A particle in a convex heptagon

The vertices are A(2, 0), B(8, 5), C(10, 7), D(5, 9), E(2, 8), F(1, 7) and G(0, 2). Bound the lowest eigenvalue λ of the continuum −∇² with hard walls.

Bounds are rounded outwards (lower ones down, upper ones up), and mean energies are rounded up. Gaps and errors come from the printed bounds.

Each side has a linear function d that vanishes on it, and a point's distance from it is d/|∇d|.

side | function | length | value at (4, 6) | length/distance
AB | d₁ = 6y + 10 − 5x | √61 | 26 | 61/26
BC | d₂ = y + 3 − x | 2√2 | 5 | 4/5
CD | d₃ = 55 − 2x − 5y | √29 | 17 | 29/17
DE | d₄ = x + 22 − 3y | √10 | 8 | 5/4
EF | d₅ = x + 6 − y | √2 | 4 | 1/2
FG | d₆ = 5x + 2 − y | √26 | 16 | 13/8
GA | d₇ = x + y − 2 | 2√2 | 8 | 1/2

The area is S = 48.5, the perimeter P = 28.528, and the last column adds up to Q = 8.7270. As 14d₁ + 25d₄ + 9d₆ = 708, the inradius is R ≤ 708/(14√61 + 25√10 + 9√26) ≤ 3.022. With j = 2.4048255… the first zero of J₀, the classical inequalities for convex regions give:

name | inequality | bound
Hersch | λ ≥ (π/2R)² | 0.2701
Makai | λ ≥ (πP/4S)² | 0.2134
Faber–Krahn | λ ≥ πj²/S | 0.3746
Pólya–Szegő | λ ≤ j²Q/2S | 0.5204
Pólya | λ ≤ (πP/2S)² | 0.8537

Next, |∇ψ|² = (1/2)(∂xψ − ∂yψ)² + (1/2)(∂xψ + ∂yψ)². The longest chords in these directions are (48/11)×(1, −1) (between E and (70/11, 40/11)) and (51/7)×(1, 1) (between A and (65/7, 51/7)). On a chord t×v, the squared derivative along v costs at least π²/t², so λ ≥ π²(121/4608 + 49/5202) ≥ 0.3521.

Barta's bound is the infimum of −∇²φ/φ for a positive φ. With φ = d₁^0.9 d₂^0.1 d₃ d₅^0.5 d₆^0.4 d₇^0.8 that ratio is

5.49/d₁² + 0.18/d₂² + 0.5/d₅² + 6.24/d₆² + 0.32/d₇² − 1.98/(d₁d₂) + 36/(d₁d₃) + 9.9/(d₁d₅) + 22.32/(d₁d₆) − 1.44/(d₁d₇) + 0.6/(d₂d₃) + 0.2/(d₂d₅) + 0.48/(d₂d₆) − 3/(d₃d₅) + 4/(d₃d₆) + 11.2/(d₃d₇) − 2.4/(d₅d₆) − 2.56/(d₆d₇).

Exact Bernstein coefficients on 22 triangles show it to be at least 0.298. At (3.5, 5.7), where d = (26.7, 5.2, 19.5, 8.4, 3.8, 13.8, 7.2), it is 0.2988. This bound is below Faber–Krahn's.

Crouzeix–Raviart elements prove λ₂ ≥ 0.870, so Temple's bound is mean − variance/(0.870 − mean). The trial states are d₁d₂d₃d₄d₅d₆d₇ times a polynomial. The mean energy and variance below belong to the polynomial that is best for Temple, and Rayleigh's upper bound has its own.

degree | terms | mean | variance | Temple | Rayleigh | gap/Rayleigh | time
0 | 1 | 0.5419 | 0.371 | no bound | 0.5419 | – | 5 ms
1 | 3 | 0.5250 | 0.243 | no bound | 0.5171 | – | 6 ms
2 | 6 | 0.4965 | 0.194 | no bound | 0.4712 | – | 7 ms
4 | 15 | 0.5085 | 0.14086 | 0.1188 | 0.4579 | 74% | 10 ms
6 | 28 | 0.5388 | 0.10036 | 0.2357 | 0.4537 | 48% | 20 ms
8 | 45 | 0.5595 | 0.07757 | 0.3096 | 0.4523 | 32% | 30 ms

Lehmann–Goerisch with 1016 quintic finite-element functions gives 0.4510357 ≤ λ ≤ 0.4510360. Measured from the latter, Temple's error at degree 8 is about 110 times Rayleigh's. At B, with 174.8°, ψ grows as r^1.03, but these polynomials as r².